Density-matrix bounds for H₂SiSiH⁻ as Si2–Si1–H1 bends, (8e, 8o)

The model geometry is planar Cs, with these bond lengths in Å: Si1–Si2 2.19; Si1–H1 1.55; Si2–H2 1.52; Si2–H3 1.51. Angles: H2–Si2–Si1 131°, H3–Si2–Si1 125°, H1–Si1–Si2 89°. Dihedral: H2–Si2–Si1–H1 0°. From there the angle Si2–Si1–H1 is set to θ = 75°, 90°, 105°, 120°, 135°, 150°, 165° and 180°, the two arms turning rigidly in the molecular plane. At each point H is the Coulomb Hamiltonian of 8 electrons in the 8 natural orbitals of a ¹A′ CASSCF/cc-pVDZ solution, with 12 inner orbitals (10 a′, 2 a″) kept full. This finite model is defined by its integrals in double precision, and its lower bounds say nothing about the continuum.

Orbitals at 90° (Cs labels; main atomic weights):
1 (a′): σ(Si1–Si2, Si2–H2); Si2 3s 26%, H2 1s 25%, Si1 3p 22%
2 (a′): σ(Si1–H1, Si2–H2); H1 1s 31%, Si1 3p 27%, H2 1s 26%
3 (a′): σ(Si1–Si2); Si1 3p 39%, Si2 3p 28%, H1 1s 14%
4 (a″): π(Si1–Si2); Si2 3p 58%, Si1 3p 41%
5 (a″): π*(Si1–Si2); Si1 3p 57%, Si2 3p 42%
6 (a′): σ*(Si1–Si2, Si2–H2); Si2 3s 35%, Si1 3p 29%, H2 1s 20%
7 (a′): σ*(Si1–H1); H1 1s 40%, Si1 3p 38%
8 (a′): σ*(Si1–Si2, Si2–H2); Si2 3p 45%, H2 1s 21%, non-valence 11%

E(θ) is H's lowest singlet eigenvalue, in millihartree (mEh) from −579.545 hartree. The correlation energy will mean its depth below the restricted Hartree–Fock solution of H that is reached from Φ, the closed-shell determinant of these orbitals with most weight in that state. How do the lower bounds hold up along this path, and do MP2 or coupled cluster fall below them?

Energy bounds are rounded outwards (lower ones down, upper ones up), and MP2, CCSD and CCSD(T) energies towards E. The bounds' gaps, and the percentages that follow, come from the printed numbers.

⟨H⟩ is linear in the one- and two-electron density matrices (the moments), so its minimum under conditions that every state obeys is a lower bound, here certified in interval arithmetic. The minimizing moments are called the optimum. With annihilators a, occupations n = a†a and their total N, ⟨B†B⟩ ≥ 0 for any linear combination B of monomials aa (D), a†a† (Q) or a†a (G). For aaa (T1) or a†aa (T2), the three-electron terms cancel in ⟨B†B + BB†⟩ ≥ 0. The moments are spin-invariant, and obey the sum rules ⟨X(N − 8)⟩ = ⟨XS_z⟩ = 0 for X = 1 or a†a.

Full CI gives the trial state Ψ (¹A′), which is numerically exact, so the gaps below are the lower bounds' own slack.
θ | natural occupations | weight of Φ | correlation energy | E ≤
75° | 1.98 1.97 1.97 1.90 0.10 0.04 0.02 0.02 | 0.91 | 66.7 | −59.894
90° | 1.98 1.98 1.97 1.90 0.10 0.04 0.02 0.01 | 0.92 | 65.3 | −65.499
105° | 1.98 1.98 1.97 1.90 0.10 0.04 0.03 0.01 | 0.92 | 64.9 | −62.441
120° | 1.98 1.97 1.97 1.90 0.10 0.04 0.03 0.01 | 0.92 | 65.5 | −51.836
135° | 1.98 1.97 1.97 1.90 0.10 0.04 0.03 0.01 | 0.91 | 67.3 | −35.028
150° | 1.98 1.97 1.96 1.90 0.10 0.05 0.02 0.01 | 0.91 | 70.0 | −14.172
165° | 1.98 1.97 1.96 1.89 0.10 0.06 0.02 0.01 | 0.90 | 72.7 | 6.469
180° | 1.98 1.97 1.96 1.89 0.11 0.06 0.02 0.01 | 0.90 | 72.8 | 18.452

Lower bounds, with each gap as a share of the correlation energy:
θ | DQ | DQG | DQG+T1 | DQG+T1+T2
75° | −345 (427%) | −66.74 (10%) | −61.768 (2.8%) | −60.059 (0.25%)
90° | −404 (518%) | −72.27 (10%) | −67.189 (2.6%) | −65.642 (0.22%)
105° | −449 (596%) | −69.18 (10%) | −64.104 (2.6%) | −62.580 (0.21%)
120° | −476 (648%) | −58.54 (10%) | −53.596 (2.7%) | −51.985 (0.23%)
135° | −488 (673%) | −41.91 (10%) | −36.982 (2.9%) | −35.203 (0.26%)
150° | −491 (681%) | −21.55 (11%) | −16.43 (3.2%) | −14.395 (0.32%)
165° | −482 (672%) | −1.81 (11%) | 3.80 (3.7%) | 6.176 (0.40%)
180° | −431 (617%) | 8.93 (13%) | 15.36 (4.2%) | 18.146 (0.42%)
mean seconds | 0.2 | 0.3 | 0.7 | 5.0

Next is the DQG optimum, uncertified. An eigenvalue is the least value of a condition's mean square over B with coefficients of norm 1 (– if above −10⁻⁵).
θ | DQG gap | largest difference from Ψ's occupations | T1 eigenvalue | T2 eigenvalue | gap closed by T1
75° | 6.846 | 0.013 | −0.0075 | −0.010 | 73%
90° | 6.771 | 0.012 | −0.0068 | −0.010 | 75%
105° | 6.739 | 0.012 | −0.0067 | −0.010 | 75%
120° | 6.704 | 0.013 | −0.0070 | −0.011 | 74%
135° | 6.882 | 0.013 | −0.0082 | −0.012 | 72%
150° | 7.378 | 0.015 | −0.0099 | −0.014 | 69%
165° | 8.279 | 0.017 | −0.012 | −0.015 | 68%
180° | 9.522 | 0.017 | −0.012 | −0.016 | 68%

At 90°, Ψ has the leading weights |22220000⟩ 0.916, |22202000⟩ 0.038, |22111100⟩ 0.0089 (digits are occupations of that point's natural orbitals, in order). The DQG optimum violates T1, for example on orbitals 2 [σ(Si1–H1, Si2–H2)], 3 [σ(Si1–Si2)] and 6, 8 [σ*(Si1–Si2, Si2–H2)]. Take B₁ = a₈↑a₆↑a₂↑ and B₂ = a₈↑a₆↑a₃↑ (braces are anticommutators).
rounded mean of | Ψ | DQG
{B₁†, B₁} = n₂↑n₆↑n₈↑ + (1−n₂↑)(1−n₆↑)(1−n₈↑) = 1 − n₂↑ − n₆↑ − n₈↑ + n₂↑n₆↑ + n₂↑n₈↑ + n₆↑n₈↑ | 0.0068 | 0.0038
{B₂†, B₂} = n₃↑n₆↑n₈↑ + (1−n₃↑)(1−n₆↑)(1−n₈↑) | 0.0040 | −0.0002
{B₁†, B₂} = [n₆↑n₈↑ − (1−n₆↑)(1−n₈↑)]a†₂↑a₃↑ = −(1 − n₆↑ − n₈↑)a†₂↑a₃↑ | −0.0042 | −0.0035
The last column's −0.0002 for B₂ is already impossible, and the cross term makes it worse. For B = B₁ + B₂, ⟨B†B + BB†⟩ = 0.0038 − 0.0002 − 2×0.0035 = −0.0034, against 0.0024 in Ψ. Alone, this 2×2 block gives E ≥ −72.10, closing 2.5% of the gap.

That optimum also violates T2, for example on orbitals 4 [π(Si1–Si2)], 5 [π*(Si1–Si2)] and 6 [σ*(Si1–Si2, Si2–H2)]. Take B₁ = a†₅↓a₆↑a₄↑ and B₂ = a†₆↓a₅↑a₄↑.
rounded mean of | Ψ | DQG
{B₁†, B₁} = n₄↑(1−n₅↓)n₆↑ + (1−n₄↑)n₅↓(1−n₆↑) = n₅↓ − n₄↑n₅↓ + n₄↑n₆↑ − n₅↓n₆↑ | 0.0486 | 0.0482
{B₂†, B₂} = n₄↑n₅↑(1−n₆↓) + (1−n₄↑)(1−n₅↑)n₆↓ | 0.0020 | 0.0006
{B₁†, B₂} = −[n₄↑ + (1−n₄↑)]a†₆↑a†₆↓a₅↓a₅↑ = −a†₆↑a†₆↓a₅↓a₅↑ | −0.0072 | −0.0088
In the last column the cross term's size exceeds the Cauchy–Schwarz limit √(0.0482×0.0006) = 0.0054. For B = B₁ + 4B₂, ⟨B†B + BB†⟩ = 0.0482 + 16×0.0006 − 8×0.0088 = −0.0126, against 0.0230 in Ψ. Alone, this 2×2 block gains next to nothing.

At 180°, where the DQG gap is largest in mEh, Ψ has the leading weights |22220000⟩ 0.903, |22202000⟩ 0.039, |22111100⟩ 0.010. The DQG optimum violates T1, for example on orbitals 2 [σ(Si1–Si2, Si1–H1)], 4 [π(Si1–Si2)] and 5 [π*(Si1–Si2)]. Take B₁ = a₅↑a₂↓a₂↑ and B₂ = a₅↑a₄↓a₄↑.
rounded mean of | Ψ | DQG
{B₁†, B₁} = n₂↑n₂↓n₅↑ + (1−n₂↑)(1−n₂↓)(1−n₅↑) = 1 − n₂↑ − n₂↓ − n₅↑ + n₂↑n₂↓ + n₂↑n₅↑ + n₂↓n₅↑ | 0.052 | 0.049
{B₂†, B₂} = n₄↑n₄↓n₅↑ + (1−n₄↑)(1−n₄↓)(1−n₅↑) | 0.004 | −0.001
{B₁†, B₂} = [n₅↑ + (1−n₅↑)]a†₂↑a†₂↓a₄↓a₄↑ = a†₂↑a†₂↓a₄↓a₄↑ | 0.007 | 0.016
The last column's −0.001 for B₂ is already impossible, and the cross term makes it worse. For B = B₁ − 2B₂, ⟨B†B + BB†⟩ = 0.049 − 4×0.001 − 4×0.016 = −0.019, against 0.040 in Ψ. Alone, this 2×2 block gives E ≥ 9.11, closing 1.9% of the gap.

That optimum also violates T2, for example on orbitals 4 [π(Si1–Si2)], 5 [π*(Si1–Si2)] and 6 [σ*(Si1–Si2, Si1–H1)]. Take B₁ = a†₄↓a₆↑a₅↑ and B₂ = a†₆↓a₅↑a₄↑.
rounded mean of | Ψ | DQG
{B₁†, B₁} = (1−n₄↓)n₅↑n₆↑ + n₄↓(1−n₅↑)(1−n₆↑) = n₄↓ − n₄↓n₅↑ − n₄↓n₆↑ + n₅↑n₆↑ | 0.9188 | 0.9199
{B₂†, B₂} = n₄↑n₅↑(1−n₆↓) + (1−n₄↑)(1−n₅↑)n₆↓ | 0.0044 | 0.0001
{B₁†, B₂} = [n₅↑ + (1−n₅↑)]a†₆↑a†₆↓a₄↓a₄↑ = a†₆↑a†₆↓a₄↓a₄↑ | −0.0501 | −0.0544
In the last column the cross term's size exceeds the Cauchy–Schwarz limit √(0.9199×0.0001) = 0.0096. For B = B₁ + 11B₂, ⟨B†B + BB†⟩ = 0.9199 + 121×0.0001 − 22×0.0544 = −0.2648, against 0.3490 in Ψ. Alone, this 2×2 block gives E ≥ 8.99, closing 0.6% of the gap.

MP2, CCSD (iterated from the CISD amplitudes) and CCSD(T) are floating-point values for the same H, on the restricted Hartree–Fock solution that Φ relaxes to.
θ | HOMO–LUMO gap (hartree) | MP2 | CCSD | CCSD(T)
75° | 0.36 | −37.5 | −59.51 | −59.708
90° | 0.36 | −43.1 | −65.16 | −65.336
105° | 0.36 | −40.1 | −62.10 | −62.279
120° | 0.36 | −29.0 | −51.47 | −51.664
135° | 0.36 | −11.3 | −34.60 | −34.832
150° | 0.36 | 10.8 | −13.63 | −13.93
165° | 0.36 | 32.6 | 7.22 | 6.78
180° | 0.36 | 44.6 | 19.26 | 18.77
All the values shown lie above the upper bounds, and so above E.

One point's lower bound and another's upper bound enclose E(180°) − E(90°), which the trial energies put at 83.951.
conditions | at least | at most | width over that
DQG | 8.93 − (−65.499) = 74.429 | 18.452 − (−72.27) = 90.722 | 19%
DQG+T1 | 15.36 − (−65.499) = 80.859 | 18.452 − (−67.189) = 85.641 | 5.7%
DQG+T1+T2 | 18.146 − (−65.499) = 83.645 | 18.452 − (−65.642) = 84.094 | 0.53%
DQG+T1 proves that 90° is the lowest of these points in this orbital space, whereas DQG cannot rule out 75° or 105°.